A strict-correlation bound on the ground state of three electrons hopping on 9 sites of a face-centred cubic lattice

A finite lattice model has three spin-polarized electrons, at most one per site. With coordinates in units of 1/√2, the sites are A (1,0,0), B (0,1,0), C (1,2,0), D (2,0,1), E (1,1,1), F (0,2,1), G (1,3,1), H (1,2,2), J (0,3,2). The softened Coulomb pair energy 500/√(r² + 9) is rounded to w = 158, 151, 144, 139, 134, 125 at squared distances r² = 1, 2, 3, 4, 5, 7. A neutralizing background, −(1/3)Σ_j w_ij, gives the rounded site energies v = A −389, B −401, C −407, D −382, E −414, F −410, G −398, H −403, J −384. With n_i counting the particles on site i, the Hamiltonian is Ĥ = T + Σ v_i n_i + W, where W is the total repulsion and T hops with amplitude −t = −20 along the bonds AB, AD, AE, BC, BE, BF, CE, CF, CG, DE, EF, EH, FG, FH, FJ, GH, GJ, HJ. E₀ is its lowest eigenvalue.

Bounds are rounded outwards (lower ones down, upper ones up). Gaps come from the printed numbers.

The pair energies are
    B   C   D   E   F   G   H   J
A 158 151 158 158 144 134 139 125
B     158 144 158 158 144 144 139
C         144 158 158 158 151 144
D             158 139 134 144 125
E                 158 151 158 144
F                     158 158 158
G                         158 158
H                             158

Upper bounds. Without hopping, a best configuration (list of occupied sites) is AFG, with repulsion 144 + 134 + 158 = 436 and site energy −1197, so E₀ ≤ −761. A trial vector from diagonalizing 84 states gives E₀ ≤ −899.555, with ⟨n⟩ = A 0.35, B 0.34, C 0.43, D 0.39, E 0.30, F 0.27, G 0.25, H 0.33, J 0.34. Gaps are relative to the 138.555 that hopping gains.

Lower bounds. For any potential u, Ĥ = (T + Σ (v_i + u_i) n_i) + (W − Σ u_i n_i). The first part describes free fermions, and is at least the sum of its lowest filled levels, which are rounded down here. The second is classical, and is at least its minimum over the 84 configurations.
1. Take u = 0. The filled levels sum to −491.920 − 439.145 − 414.358 = −1345.423. The classical minimum is 408, at ADJ (tied with BDJ). So E₀ ≥ −937.423 (gap 27%).
2. Take u = −v, which leaves bare hopping. The filled levels sum to −87.186 − 43.126 − 15.431 = −145.743. The classical minimum is 436 − 1197 = −761, at AFG (tied with AFH). So E₀ ≥ −906.743 (gap 5.2%).
3. Take the mean field of the trial occupations, Σ_{j≠i} w_ij ⟨n_j⟩, rounded and shifted: u = (13, 25, 16, 0, 45, 44, 35, 27, 4). The filled levels sum to −461.330 − 418.111 − 398.045 = −1277.486. The classical minimum is 467 − 124 = 343, at EFG. So E₀ ≥ −934.486 (gap 25%).
4. Maximize over u, which is Kohn–Sham theory with the strictly correlated functional, and round: u = (11, 23, 28, 4, 35, 28, 14, 21, 0). The filled levels sum to −467.997 − 423.538 − 394.958 = −1286.493. The classical minimum is 441 − 60 = 381, at ACH (tied with 10 others). So E₀ ≥ −905.493 (gap 4.3%).

Before u is rounded, mixtures of the free ground states and of the classical minima share one density, A 0.34, B 0.33, C 0.41, D 0.38, E 0.31, F 0.28, G 0.27, H 0.34, J 0.35 (uncertified; rounding makes them total 3.01). The determinant of the filled levels is itself a trial state, with energy at most −898.9. The gap of 5.938 has two sources: the trial vector lies 0.449 above step 4's sum of levels and 5.489 above its classical minimum. Eight of the vector's likeliest configurations are
configuration | repulsion W | Σu | W − Σu above its minimum | probability
ACH | 151 + 139 + 151 = 441 | 60 | 0 | 0.049
ACJ | 151 + 125 + 144 = 420 | 39 | 0 | 0.048
CDJ | 144 + 144 + 125 = 413 | 32 | 0 | 0.045
BDJ | 144 + 139 + 125 = 408 | 27 | 0 | 0.038
CDH | 144 + 151 + 144 = 439 | 53 | 5 | 0.038
CEJ | 158 + 144 + 144 = 446 | 63 | 2 | 0.038
BDH | 144 + 144 + 144 = 432 | 48 | 3 | 0.035
BDG | 144 + 144 + 134 = 422 | 41 | 0 | 0.034

Changing the hopping, with u optimized anew and each gap relative to that hopping's gain:
t | E₀ ≥, with u = 0 | E₀ ≥, best u | E₀ ≤ | gap
3 | −829.3 | −782.02 | −777.05 | 31%
10 | −869.0 | −832.75 | −827.02 | 8.7%
20 | −937.5 | −905.493 | −899.555 | 4.3%
30 | −1008.7 | −978.33 | −972.28 | 2.9%
100 | −1516.3 | −1488.37 | −1482.16 | 0.86%
300 | −2973.1 | −2945.76 | −2939.50 | 0.29%